Order of two Bloch levels at Γ in a body-centred cubic lattice with space group Ia3̄d

A particle in the infinite continuum has H = −∇² + V, with

V = 2 C₁ − 1.5 C₂
C₁ = sin 2x cos y sin z + cyclic
C₂ = sin 3x sin 2y cos z − cos 3x sin y sin 2z + cyclic

Lengths are in units of a/2π and energies of (2πħ/a)²/2m, for a cube of side a. Reciprocal vectors G = (h, j, l) have integer entries with h + j + l even, and |G|² = h² + j² + l².

At Bloch vector k = (0, 0, 0), sector A is odd under (x, y, z) → (z + π/2, y + π/2, x + π/2) and (z + π, −x, y). Sector B is even under (x, y + π, −z), and odd under (−x, y, z + π) and (x + π/2, z + π/2, y + π/2). Bound their lowest levels, E_A and E_B, and Δ = E_B − E_A. “+ cyclic” adds the two images, under x → y → z → x, of all the terms before it in its sum.

Bounds are rounded outwards (lower ones down, upper ones up), and each term in a sum's upper bound is rounded up. Percentages and bounds on Δ come from the printed numbers.

Term by term V ≥ −(2×3 + 1.5×6) = −15, and subdividing the cell proves V ≥ v = −5.01.

Sector A has symmetrized waves of kinetic energy 2, 10, 12, …, of which seven are needed.

function | kinetic energy t | mean square
f₁ = sin(x + y) + sin(x − y) + cyclic | 2 | 3
f₂ = sin 3x cos y − cos 3x sin z + cyclic | 10 | 3/2
f₃ = sin 2x sin 2y sin 2z | 12 | 1/8
f₄ = cos 3x cos 2y sin z + sin 3x cos y cos 2z + cyclic | 14 | 3/4
f₅ = cos 4x sin y cos z + cyclic | 18 | 3/8
f₆ = sin(3x + 3y) + sin(3x − 3y) + cyclic | 18 | 3
f₇ = cos 4x sin 3y cos z − cos 4x sin y cos 3z + cyclic | 26 | 3/4

C₁f₁ = (1/2) f₁ + (1/2) f₂ + (3/2) f₃ − (1/2) f₄
C₂f₁ = (1/2) f₂ + 3 f₃ + f₄ − f₅ − (1/2) f₆ − (1/2) f₇
Vf₁ = f₁ + 0.25 f₂ − 1.5 f₃ − 2.5 f₄ + 1.5 f₅ + 0.75 f₆ + 0.75 f₇

So f₁ has energy θ = 2 + 1 = 3, and squared couplings (after normalization) w₂ = 0.25²/2 = 0.03125, w₃ = 1.5²/24 = 0.09375, w₄ = 2.5²/4 = 1.5625, w₅ = 1.5²/8 = 0.28125, w₆ = 0.75² = 0.5625 and w₇ = 0.75²/4 = 0.140625. W = V − v is nonnegative with mean 6.01 in f₁, so Cauchy–Schwarz gives W ≥ |Wf₁⟩⟨Wf₁|/⟨f₁, Wf₁⟩ (Aronszajn). This rank-one term lifts the lowest level of −∇² + v from −3.01 to at least E, for any E between that and the next level, 4.99, at which Σ w/(t + v − E) ≤ 6.01²/(E + 3.01) − 6.01. At E = 2.64 the left side is 0.03125/2.35 + 0.09375/4.35 + 1.5625/6.35 + 0.84375/10.35 + 0.140625/18.35 ≤ 0.014 + 0.022 + 0.247 + 0.082 + 0.008 = 0.373 and the right is at least 0.382, so E_A ≥ 2.64. V averages 1.125 in f₄, so f₁ + u f₄ has energy (3 − 1.25 u + 3.78125 u²)/(1 + 0.25 u²), and u = 0.2 gives E_A ≤ 2.88.

Sector B starts at t = 2, 4, 6, …, of which twelve are needed.

function | t | mean square
g₁ = cos y sin z | 2 | 1/4
g₂ = sin 2x | 4 | 1/2
g₃ = cos x sin 2y cos z + sin x sin y sin 2z | 6 | 1/4
g₄ = sin 2x cos 2y − sin 2x cos 2z | 8 | 1/2
g₅ = sin 2x cos 2y cos 2z | 12 | 1/8
g₆ = cos 3x sin 2y cos z − sin 3x sin y sin 2z | 14 | 1/4
g₇ = sin x sin 3y sin 2z − cos x sin 2y cos 3z | 14 | 1/4
g₈ = cos x sin 4y cos z − sin x sin y sin 4z | 18 | 1/4
g₉ = sin 2x cos 4y + sin 2x cos 4z | 20 | 1/2
g₁₀ = sin 3x sin 3y sin 2z + cos 3x sin 2y cos 3z | 22 | 1/4
g₁₁ = sin 2x cos 4y cos 2z − sin 2x cos 2y cos 4z | 24 | 1/4
g₁₂ = cos x sin 4y cos 3z + sin x sin 3y sin 4z | 26 | 1/4

C₁g₁ = (1/4) g₂ + (1/4) g₃ + (1/4) g₄ − (1/4) g₅ + (1/4) g₇
C₂g₁ = (1/4) g₃ − (1/4) g₄ + (1/2) g₅ − (1/4) g₆ + (1/4) g₇ + (1/4) g₈ − (1/4) g₉ + (1/4) g₁₀ + (1/4) g₁₁ − (1/4) g₁₂
Vg₁ = 0.5 g₂ + 0.125 g₃ + 0.875 g₄ − 1.25 g₅ + 0.375 g₆ + 0.125 g₇ − 0.375 g₈ + 0.375 g₉ − 0.375 g₁₀ − 0.375 g₁₁ + 0.375 g₁₂

Here θ = 2, and w₂ = 0.5²×2 = 0.5, w₃ = 0.125² = 0.015625, w₄ = 0.875²×2 = 1.53125, w₅ = 1.25²/2 = 0.78125, w₆ = 0.375² = 0.140625, w₇ = 0.125² = 0.015625, w₈ = 0.375² = 0.140625, w₉ = 0.375²×2 = 0.28125, w₁₀ = 0.375² = 0.140625, w₁₁ = 0.375² = 0.140625 and w₁₂ = 0.375² = 0.140625. Now W has mean 5.01, and E = −1.08 lies between −3.01 and −1.01. The sum is 0.5/0.07 + 0.015625/2.07 + 1.53125/4.07 + 0.78125/8.07 + 0.15625/10.07 + 0.140625/14.07 + 0.28125/16.07 + 0.140625/18.07 + 0.140625/20.07 + 0.140625/22.07 ≤ 7.143 + 0.008 + 0.377 + 0.097 + 0.016 + 0.010 + 0.018 + 0.008 + 0.008 + 0.007 = 7.692, against 5.01²/1.93 − 5.01 ≥ 7.995, so E_B ≥ −1.08. V averages 0 in g₄, so g₁ + u g₄ has energy (2 + 3.5 u + 16 u²)/(1 + 2 u²), and u = −0.14 gives E_B ≤ 1.76.

So far −3.96 ≤ Δ ≤ −0.88, which already puts B lower. Now let P project on a sector's n functions of least kinetic energy, listed above or not. Ritz's upper bound ignores the rest. Schur's lower bound keeps the couplings to them, but lowers V to −5.01 among them. Aronszajn's lowers W = V + 5.01 ≥ 0 to WP(PWP)⁻¹PW, and also bounds the second level, which Temple's inequality needs.

sector | n | Ritz (upper) | Schur | Aronszajn | Temple | (upper − best lower)/splitting | time
A | 1 | 3.00 | 2.63 | 2.65 | 1.66 | 25% | 4 ms
A | 3 | 2.99 | 2.64 | 2.66 | 2.55 | 23% | 4 ms
A | 8 | 2.8052 | 2.8034 | 2.8034 | 2.7982 | 0.13% | 5 ms
A | 19 | 2.803787 | 2.803729 | 2.803729 | 2.803341 | 0.0041% | 5 ms
A | 42 | 2.80373458 | 2.80373453 | 2.80373453 | 2.80373383 | 3.6×10⁻⁶% | 9 ms
B | 1 | 2.00 | −1.20 | −1.08 | no bound | 219% | 5 ms
B | 3 | 1.78 | 0.87 | 0.99 | −0.36 | 56% | 5 ms
B | 9 | 1.449 | 1.383 | 1.386 | 1.061 | 4.5% | 6 ms
B | 20 | 1.3995 | 1.3979 | 1.3979 | 1.3827 | 0.11% | 7 ms
B | 44 | 1.39825 | 1.39813 | 1.39813 | 1.39632 | 0.0085% | 11 ms
B | 99 | 1.39814651 | 1.39814636 | 1.39814635 | 1.39814170 | 1.1×10⁻⁵% | 29 ms

Hence −1.40558822 ≤ Δ ≤ −1.40558802, and B is lower. Among all the levels at this k (uncertified), E_A is band 13 and E_B is shared by bands 7 to 9.

First-order perturbation theory gives Δ = −1. Second order gives 3 − 0.03125/8 − 0.09375/10 − 1.5625/12 − 0.84375/16 − 0.140625/24 ≈ 2.79792 for A, which is provably too low, by about 0.41% of |Δ|. For B it gives 2 − 0.5/2 − 0.015625/4 − 1.53125/6 − 0.78125/10 − 0.15625/12 − 0.140625/16 − 0.28125/18 − 0.140625/20 − 0.140625/22 − 0.140625/24 ≈ 1.35604, which is provably too low, by about 3.0% of |Δ|.

Against E_B ≈ 1.3981, at n = 9 the Ritz value, 1.4488, is 0.0507 too high and the Schur bound, 1.3838, is 0.0143 too low. The omitted part of the state has mean kinetic energy 21 and mean potential −1.0 (uncertified), where the bound assumes −5.01. Giving every omitted function the least of their kinetic energies, 18, makes the Schur bound 1.3650, which multiplies its error by 2.3. Using the floor −15 instead makes the Schur bound 1.1877, which multiplies its error by 15.